A particle in a polyomino of 13 squares with two partitions

A B · · ·
C D E · ·
F G H I J
K L M · ·

A to M are unit squares. Walls of zero thickness stand between B and D and between G and H. Bound the lowest eigenvalue λ of the continuum −∇² in the lettered region, with ψ = 0 on its walls. How is the kinetic energy shared between the directions?

Bounds, including the ranges in percent, are rounded outwards (lower ones down, upper ones up). Gaps and those ranges come from the printed bounds.

Enlarging the region lowers λ, so the enclosing 5×4 box gives λ ≥ π²(1/25 + 1/16) ≥ 1.011. Rounding it into a disc of the same area 13 also lowers it (Faber–Krahn), so λ ≥ 2.4048²π/13 ≥ 1.397. Along a wall-to-wall chord of length ℓ, the kinetic energy is at least π²/ℓ² per unit probability. Summed over the axis-parallel chords through a point, 1/ℓ² is 1/16 + 1/9 = 25/144 in C and K; 1/9 + 1/9 = 2/9 in D, E, H, L and M; 1/16 + 1/4 = 5/16 in A and F; 1/9 + 1/4 = 13/36 in G; 1/9 + 1 = 10/9 in I and J; 1/4 + 1 = 5/4 in B. So λ ≥ 25π²/144 ≥ 1.713.

The inscribed 2×3 rectangle CDFGKL gives λ ≤ 13π²/36 ≤ 3.565. A better trial state mixes the normalized ground states of four rectangles, each extended by zero: u₁ on CDFGKL (2×3, level 3.565), u₂ on ACFK (1×4, level 10.49), u₃ on CDE (3×1, level 10.97) and u₄ on KLM (3×1, level 10.97). Where they overlap, (∫uᵢuⱼ, ∫∇uᵢ·∇uⱼ) is (0.534, 1.65) for u₁u₂; (0.290, 0.637) for u₁u₃ and u₁u₄; (0.207, 0.356) for u₂u₃; (0.0859, 0.148) for u₂u₄. These are rounded to the safe side, and ψ = 50u₁ + 2u₂ + 3u₃ + 3u₄ has ∫ψ² ≥ 2806.3148 and ∫|∇ψ|² ≤ 9870.168, so λ ≤ 3.518.

Hersch's method gives each shared edge its own number p, and adds p∫ψ² over that edge to the energy on one side and −p∫ψ² on the other, which changes nothing in total. Each square then separates into intervals with these Robin coefficients at their ends (∞ at walls), and λ is at least the lowest square's level. The table gives each interval's two coefficients and its ground state, with rounded constants and coordinates measured within the square, and adds up the exact levels, each rounded down.

square | x ends: ground state | y ends: ground state | level ≥
A | (∞, 2.6): sin(2.40x) | (−1.7, ∞): sinh(1.55(1−y)) | 5.74 − 2.42 = 3.32
B | (−2.6, ∞): sinh(2.57(1−x)) | (∞, ∞): sin(πy) | −6.61 + 9.86 = 3.25
C | (∞, 0.1): sin(1.63x) | (−0.4, 1.7): sin(0.655(1−y) + 0.37) | 2.66 + 0.42 = 3.08
D | (−0.1, 1.4): sin(0.892(1−x) + 0.57) | (−0.1, ∞): sin(1.50(1−y)) | 0.79 + 2.26 = 3.05
E | (−1.4, ∞): sinh(1.14(1−x)) | (1.2, ∞): sin(2.09(1−y)) | −1.31 + 4.37 = 3.06
F | (∞, −0.2): sin(1.43x) | (0.7, 0.4): cos(0.995y − 0.61) | 2.05 + 0.99 = 3.04
G | (0.2, ∞): sin(1.69(1−x)) | (0.2, 0.1): cos(0.539y − 0.36) | 2.85 + 0.29 = 3.14
H | (∞, 2.6): sin(2.40x) | (−1, −1.2): cosh(1.64y − 0.71) | 5.74 − 2.70 = 3.04
I | (−2.6, 2.6): exp(−2.6x) | (∞, ∞): sin(πy) | −6.76 + 9.86 = 3.10
J | (−2.6, ∞): sinh(2.57(1−x)) | (∞, ∞): sin(πy) | −6.61 + 9.86 = 3.25
K | (∞, −0.1): sin(1.50x) | (∞, −0.7): sin(0.921y) | 2.26 + 0.84 = 3.10
L | (0.1, 1.3): cos(1.01x − 0.099) | (∞, −0.2): sin(1.43y) | 1.01 + 2.05 = 3.06
M | (−1.3, ∞): sinh(0.978(1−x)) | (∞, 1): sin(2.03y) | −0.96 + 4.11 = 3.15

Hence λ ≥ 3.04, set by F and H. Subdividing tightens this. Each row below uses the optimal p on its grid for the lower bound, and Rayleigh–Ritz with piecewise biquadratic functions for the upper one. Graded parts grow as 1:3:5:… from both ends.

parts per side | numbers p | functions | lower | upper | gap/upper | time
1 | 15 | 30 | 3.09 | 3.39 | 8.8% | 7 ms
2 equal | 82 | 164 | 3.17 | 3.34 | 5.1% | 30 ms
4 equal | 372 | 744 | 3.236 | 3.320 | 2.5% | 60 ms
8 equal | 1576 | 3152 | 3.269 | 3.312 | 1.3% | 0.2 s
8 graded | 1576 | 3152 | 3.287 | 3.306 | 0.57% | 0.2 s
16 graded | 6480 | 12960 | 3.2982 | 3.3039 | 0.17% | 0.9 s

The certificate's 3.04 closes 83% of the gap between the chords' 1.713 and the upper bound 3.3039.

Let T be the ground state's kinetic energy along the x axis. Multiplying that term by t is the same as dividing lengths along the axis by √t, and the new level is at most 3.3039 + (t − 1)T.

t | lower | upper | hence
0.25 | 1.5459 | 1.5497 | T ≤ 2.35
0.64 | 2.4863 | 2.4927 | T ≤ 2.28
0.81 | 2.8729 | 2.8806 | T ≤ 2.27
1.21 | 3.751 | 3.763 | T ≥ 2.12
1.44 | 4.240 | 4.255 | T ≥ 2.12
4 | 9.087 | 9.126 | T ≥ 1.92

With 3.2982 ≤ λ ≤ 3.3039, T is 64% to 69% of λ along x (the best trial state has 66.8%).